HeH²⁺ in a hard spheroid

Let r₁ and r₂ be the distances from z = −1.5 and z = 1.5 on the axis. An electron is kept to r₁ + r₂ < 4.5, with ψ = 0 on the boundary and H = −½∇² − 1/r₁ − 2/r₂, in atomic units. Enclose E, the lowest level with L_z = 2, in the 3D continuum.

Bounds are rounded outwards (lower ones down, upper ones up), as are the least and greatest ratios before they are added. Gaps come from the printed numbers.

Removing the wall and merging the charges gives E ≥ −1/2.

With ξ, η = (r₁ ± r₂)/3 and ψ = (x + iy)² f(ξ)g(η), 2r₁r₂(H − ε)ψ/ψ = α(ξ) + β(η), where
  αf = (1 − ξ²)f″ − 6ξf′ − (4.5εξ² + 9ξ)f,
  βg = (η² − 1)g″ + 6ηg′ + (4.5εη² − 3η)g.
For positive f and g that vanish at the wall, min α + min β ≥ 0 proves E ≥ ε, and max α + max β ≤ 0 proves E ≤ ε, since (H − ε)ψ/ψ then has one sign (Barta). Put ξ = 1 + ½t in f and η = 1 − 2t in g, with derivatives in t from now on. When a quotient's numerator and denominator are expanded in t^j(1 − t)^(n − j), it is a weighted mean of the ratios of their coefficients.

At ε = 3.4:
  αf = −(4t + t²)f″ − (12 + 6t)f′ − (24.3 + 19.8t + 3.825t²)f, and a finite α needs f″(1) = −(18/5)f′(1),
  f = (1 − t)(19 − 19t + 5t²) = 19 − 38t + 24t² − 5t³,
  α = (−5.7 + 1.5t + 62.025t² − 26.325t³ − 19.125t⁴)/(19 − 19t + 5t²),
  with ratios −5.7/19 ≈ −0.300, −21.3/57 ≈ −0.374, 32.325/62 ≈ 0.521, 79.425/29 ≈ 2.739, (99/8)/5 ≈ 2.475.
  βg = −(t − t²)g″ − (3 − 6t)g′ + (12.3 − 55.2t + 61.2t²)g,
  g = 2 + 7t − 2t² − 15t³ + 4t⁴ + 9t⁵ − 4t⁶,
  β = (3.6 + 33.7t − 91.6t² − 101.7t³ + 583.8t⁴ − 386.1t⁵ − 565.2t⁶ + 771.6t⁷ − 244.8t⁸)/(2 + 7t − 2t² − 15t³ + 4t⁴ + 9t⁵ − 4t⁶),
  with ratios 3.6/2 ≈ 1.800, 62.5/23 ≈ 2.717, 245.1/103 ≈ 2.380, 258/232 ≈ 1.112, 132.8/284 ≈ 0.468, 481.2/192 ≈ 2.506, 196.8/70 ≈ 2.811, 24.7/13 ≈ 1.900, 3.3/1 ≈ 3.300.
Since −0.38 + 0.46 > 0, E ≥ 3.4.

At ε = 4.1:
  αf = −(4t + t²)f″ − (12 + 6t)f′ − (27.45 + 22.95t + 4.6125t²)f,
  f = (1 − t)(19 − 19t + 5t²) = 19 − 38t + 24t² − 5t³,
  α = (−65.55 + 1.5t + 91.1625t² − 27.1125t³ − 23.0625t⁴)/(19 − 19t + 5t²),
  with ratios −65.55/19 ≈ −3.450, −260.7/57 ≈ −4.574, −297.6375/62 ≈ −4.801, −102.4875/29 ≈ −3.534, −23.0625/5 ≈ −4.613.
  βg = −(t − t²)g″ − (3 − 6t)g′ + (15.45 − 67.8t + 73.8t²)g,
  g = 2 + 9t + 6t² − 27t³ − 18t⁴ + 52t⁵ − 26t⁶ + 3t⁷,
  β = (3.9 + 9.45t + 119.1t² − 375.75t³ − 472.7t⁴ + 3879.2t⁵ − 7160.7t⁶ + 5898.75t⁷ − 2122.2t⁸ + 221.4t⁹)/(2 + 9t + 6t² − 27t³ − 18t⁴ + 52t⁵ − 26t⁶ + 3t⁷),
  with ratios 3.9/2 ≈ 1.950, 44.55/27 ≈ 1.650, 335.1/150 ≈ 2.234, 1050.15/435 ≈ 2.414, 794.5/702 ≈ 1.132, 1200.85/649 ≈ 1.850, 1139.4/344 ≈ 3.312, 234.7/102 ≈ 2.301, 36.4/16 ≈ 2.275, 0.45/1 ≈ 0.450.
Since −3.45 + 3.32 < 0, E ≤ 4.1.

Polynomials fitted to flatten α and β do better, and are checked exactly. Numerical solutions guide the fits and each ε. The ranges are taken at ε ≈ E, and gaps are relative to the rise 4.25 above the free level for charge 3.
degree | range of α | range of β | lower | upper | relative gap | seconds
2 | 35 | 6.7 | 1.9 | 9.5 | 1.8 | 0.2
3 | 0.73 | 4.1 | 3.4 | 4.9 | 0.35 | 0.2
4 | 0.55 | 1.1 | 3.62 | 3.93 | 0.073 | 0.2
6 | 0.0022 | 0.095 | 3.741 | 3.758 | 0.0040 | 0.1
8 | 4.4e-6 | 0.0047 | 3.74872 | 3.74951 | 1.9e-4 | 0.1
11 | 9.6e-10 | 2.7e-5 | 3.7491122 | 3.7491167 | 1.1e-6 | 0.2
15 | 1.6e-13 | 8.0e-9 | 3.7491144310 | 3.7491144324 | 3.3e-10 | 0.3
α and β approach the separation constants −1.893 and 1.893 (uncertified).

Scaling the wall and both foci together:
focus's z | lower | upper
1.05 | 8.74364 | 8.74365
1.35 | 4.84966 | 4.84967
1.5 | 3.74911 | 3.74912
2.1 | 1.54314 | 1.54315